Band bottom of a rectangular array of quantum dots with plane group pg

A particle in the infinite continuum has H = −∇²/(4π²) + V. The cell is spanned by perpendicular vectors of lengths 1 and 0.8. With centres in fractional coordinates, V = −4 in squares of side 0.36 (parallel to the axes) centred at (0.05, 0.05) and (0.95, 0.55); V = −4 in squares of side 0.18 (parallel to the axes) centred at (1/2, 0.45) and (1/2, 0.95); and V = 0 elsewhere. Bound its least energy E₀.

Bounds are rounded outwards (lower ones down, upper ones up), and each term in a sum's upper bound is rounded up. Percentage widths come from the printed numbers.

The squares fill f = 2×0.36²/0.8 ≈ 0.3240 and 2×0.18²/0.8 ≈ 0.08100 of the cell. So ⟨V⟩ ≈ −1.620, its variance is σ² ≈ 3.856, and −4 ≤ E₀ ≤ −1.62. Wave vectors are listed in the reciprocal basis, so exp(2πi G·r) is periodic for integers G = (h, j), and |G|² = h² + 1.5625j². The ground state is periodic, and every wave but the constant has kinetic energy t = |G|² ≥ 1. Temple's bound fails, since 1 − 4 doesn't exceed ⟨V⟩. Capping all those t at 1 lowers H to 1 + V minus the projector on the constant. So E is a lower bound if 1 + V − E is positive, with harmonic mean at least 1. At E = −3.47 that mean is 1/(0.324/0.47 + 0.081/0.47 + 0.595/4.47) ≈ 1.005.

The Fourier coefficients are V(G) = Σ V f F S, where F is the product of sin x/x at x = π × side × each Cartesian component of G, and S is the mean of exp(−2πi G·r) over the centres. Let w sum |V(G)|² over a set of equivalent G, so that by Parseval the w total σ². Among the first shells, it vanishes for (0, 1). Off the constant, H ≥ t − 4, so by the Schur complement any E below −3 with Σ w/(t − 4 − E) ≤ ⟨V⟩ − E is a lower bound. Try E = −3.63, with F and w calculated from unrounded values:

G | count | t | F | S | w | w/(t − 0.37) ≤
(1, 0) | 2 | 1 | 0.800, 0.948 | 0.951, −1 | 0.9224 | 1.465
(1, 1) | 4 | 2.5625 | 0.559, 0.871 | −0.095 − 0.294i, 0 | 0.2004 | 0.092
(2, 0) | 2 | 4 | 0.341, 0.800 | 0.809, 1 | 0.7598 | 0.210
(2, 1) | 4 | 5.5625 | 0.238, 0.735 | −0.182 − 0.559i, 0 | 0.131 | 0.026
(0, 2) | 2 | 6.25 | 0.109, 0.699 | 0.809 − 0.588i, 0.809 + 0.588i | 0.182 | 0.031
(1, 2) | 4 | 7.25 | 0.087, 0.662 | 0.769 − 0.559i, −0.809 − 0.588i | 0.173 | 0.026
(3, 0) | 2 | 9 | −0.073, 0.585 | 0.588, −1 | 0.120 | 0.014

The remaining 1.37, or 36% of σ², has t ≥ 10.25 and adds at most 0.139. The total, 2.003, is under ⟨V⟩ − E ≥ 2.009, so E₀ ≥ −3.63, which is worse than −3.47.

Now keep all waves below t = Λ, and write [g] for a function's matrix in them. Schur's bound subtracts ([V²] − [V]²)/(Λ − 4 − E) from [V]. Capping the kinetic energy at Λ replaces [V] by [1/(Λ + V − E)]⁻¹ − Λ + E, since a positive g is at least [1/g]⁻¹. Either way, E is a lower bound if t plus that matrix has no eigenvalue below E.

waves | Λ | Ritz (upper) | Schur | capped | width/(⟨V⟩ − E₀) | time
1 | 1 | −1.62 | −4.40 | −3.47 | 165% | 5 ms
9 | 4 | −2.47 | −3.34 | −2.97 | 45% | 6 ms
23 | 10.25 | −2.71 | −2.86 | −2.83 | 11% | 7 ms
71 | 29 | −2.732 | −2.762 | −2.760 | 2.5% | 22 ms
199 | 80.6 | −2.7379 | −2.7448 | −2.7447 | 0.61% | 0.2 s
603 | 239 | −2.74033 | −2.74132 | −2.74131 | 0.087% | 2.5 s

So −2.74131 ≤ E₀ ≤ −2.74033. From 71 waves on, the width falls about as Λ^−1.6. The Ritz state has kinetic energy 0.61, and 84% and 0.25% of its weight in the two sets of squares, which fill 32% and 8.1%.

Second-order perturbation theory has Σw/t ≈ 0.922 + 0.078 + 0.190 + 0.024 + 0.029 + 0.024 + 0.013, plus at most 0.134. Its energy, in [−3.04, −2.90], is provably too low.

At other strengths:

V scaled by | ⟨V⟩ | capped, one wave | E₀ from 199 waves
−1 | 1.62 | 0.34 | [0.901, 0.907]
0.25 | −0.41 | −0.64 | [−0.496, −0.494]
1 | −1.62 | −3.47 | [−2.7447, −2.7379]
4 | −6.48 | −15.43 | [−13.785, −13.738]